Power iteration with two-sided bounds for hard-core bosons on two tetrahedra that share an edge

The bonds ⟨ij⟩ are 1–2, 1–3, 1–4, 2–3, 2–4, 3–4, 3–5, 3–6, 4–5, 4–6, 5–6. N bosons, at most one to a site, have H = Σ [V nᵢnⱼ − t(bᵢ†bⱼ + bⱼ†bᵢ)]. Enclose the lowest eigenvalue E₀ for
  (a) N = 2; t = 2 on 3–4 and 1 elsewhere; V = 4 on 1–2, 5–6 and 3 elsewhere
  (b) N = 2; t = 1; V = 1
  (c) N = 2; t = 3; V = −4
  (d) N = 2; t = 1; V = −1 on 1–2, 3–4, 5–6 and 4 elsewhere

Bounds are rounded outwards (lower ones down, upper ones up). Percentages come from the rounded numbers as printed.

(a) No off-diagonal element is positive, so by Perron–Frobenius some ground state is nonnegative and has every symmetry. Up to the site permutations (1 5 2 6), (1 2) and (3 4), the amplitudes (with their weights) are ψ₁ on 110000 (2), ψ₂ on 101000 (8), ψ₃ on 100010 (4), ψ₄ on 001100 (1). The weight w counts the configurations that share an amplitude. H is symmetric for the squared norm Σ wψ², and ⟨H⟩ = Σ wψ(Hψ)/Σ wψ². On the amplitudes, H acts as
  (Hψ)₁ = 4ψ₁ − 4ψ₂
  (Hψ)₂ = −ψ₁ − 2ψ₃ − ψ₄
  (Hψ)₃ = −4ψ₂ − 2ψ₃
  (Hψ)₄ = −8ψ₂ + 3ψ₄

For any positive ψ, E₀ lies between the least and the greatest ratio Hψ/ψ (Collatz–Wielandt), taken entry by entry. A well-chosen constant minus H amplifies the ground state. Apply 3 − H repeatedly, removing common factors. Each row gives valid bounds, rounded outwards, with the first entry that sets each, and the best are kept:
ψ | Hψ | least ratio | greatest ratio
(1, 1, 1, 1) | (0, −4, −6, −5) | −6.0000 (ψ₃) | 0.0000 (ψ₁)
(3, 7, 9, 8) | (−16, −29, −46, −32) | −5.3334 (ψ₁) | −4.0000 (ψ₄)
(25, 50, 73, 56) | (−100, −227, −346, −232) | −4.7398 (ψ₃) | −4.0000 (ψ₁)
(175, 377, 565, 400) | (−808, −1705, −2638, −1816) | −4.6691 (ψ₃) | −4.5225 (ψ₂)
The last ψ has ⟨H⟩ = −12113360/2635182 ≤ −4.5967.

Hence −4.6691 ≤ E₀ ≤ −4.5967, a gap of 1.6% of the trial energy's depth below the best unsymmetrized configuration (at 0). Numerically (uncertified) E₀ ≈ −4.5978, so the lower bound has 98% of the slack.

(b) Now
  (Hψ)₁ = ψ₁ − 4ψ₂
  (Hψ)₂ = −ψ₁ − ψ₂ − 2ψ₃ − ψ₄
  (Hψ)₃ = −4ψ₂ − 2ψ₃
  (Hψ)₄ = −8ψ₂ + ψ₄

Apply 1 − H repeatedly:
ψ | Hψ | least ratio | greatest ratio
(1, 1, 1, 1) | (−3, −5, −6, −7) | −7.0000 (ψ₄) | −3.0000 (ψ₁)
(4, 6, 7, 8) | (−20, −32, −38, −40) | −5.4286 (ψ₃) | −5.0000 (ψ₁)
(24, 38, 45, 48) | (−128, −200, −242, −256) | −5.3778 (ψ₃) | −5.2631 (ψ₂)
(152, 238, 287, 304) | (−800, −1268, −1526, −1600) | −5.3278 (ψ₂) | −5.2631 (ψ₁)
The last ψ has ⟨H⟩ = −4895720/921252 ≤ −5.3142.

Hence −5.3278 ≤ E₀ ≤ −5.3142, a gap of 0.26% of the trial energy's depth below the best unsymmetrized configuration (at 0). Numerically E₀ ≈ −5.3143, so the lower bound has over 99% of the slack.

(c) Now
  (Hψ)₁ = −4ψ₁ − 12ψ₂
  (Hψ)₂ = −3ψ₁ − 10ψ₂ − 6ψ₃ − 3ψ₄
  (Hψ)₃ = −12ψ₂ − 6ψ₃
  (Hψ)₄ = −24ψ₂ − 4ψ₄

Apply −H repeatedly:
ψ | Hψ | least ratio | greatest ratio
(1, 1, 1, 1) | (−16, −22, −18, −28) | −28.0000 (ψ₄) | −16.0000 (ψ₁)
(8, 11, 9, 14) | (−164, −230, −186, −320) | −22.8572 (ψ₄) | −20.5000 (ψ₁)
(82, 115, 93, 160) | (−1708, −2434, −1938, −3400) | −21.2500 (ψ₄) | −20.8292 (ψ₁)
The last ψ has ⟨H⟩ = (−280112 − 2239280 − 720936 − 544000)/(13448 + 105800 + 34596 + 25600) ≤ −21.0891.

Hence −21.25 ≤ E₀ ≤ −21.0891, a gap of 0.94% of the trial energy's depth below the best unsymmetrized configuration (at −4). Numerically E₀ ≈ −21.0905, so the lower bound has over 99% of the slack.

(d) Now
  (Hψ)₁ = −ψ₁ − 4ψ₂
  (Hψ)₂ = −ψ₁ + 2ψ₂ − 2ψ₃ − ψ₄
  (Hψ)₃ = −4ψ₂ − 2ψ₃
  (Hψ)₄ = −8ψ₂ − ψ₄

Apply 3 − H repeatedly:
ψ | Hψ | least ratio | greatest ratio
(1, 1, 1, 1) | (−5, −2, −6, −9) | −9.0000 (ψ₄) | −2.0000 (ψ₂)
(8, 5, 9, 12) | (−28, −28, −38, −52) | −5.6000 (ψ₂) | −3.5000 (ψ₁)
(52, 43, 65, 88) | (−224, −184, −302, −432) | −4.9091 (ψ₄) | −4.2790 (ψ₂)
(380, 313, 497, 696) | (−1632, −1444, −2246, −3200) | −4.6135 (ψ₂) | −4.2947 (ψ₁)
The last ψ has ⟨H⟩ = −11548344/2545004 ≤ −4.5376.

Hence −4.6135 ≤ E₀ ≤ −4.5376, a gap of 2.1% of the trial energy's depth below the best unsymmetrized configuration (at −1). Numerically E₀ ≈ −4.5398, so the lower bound has 97% of the slack.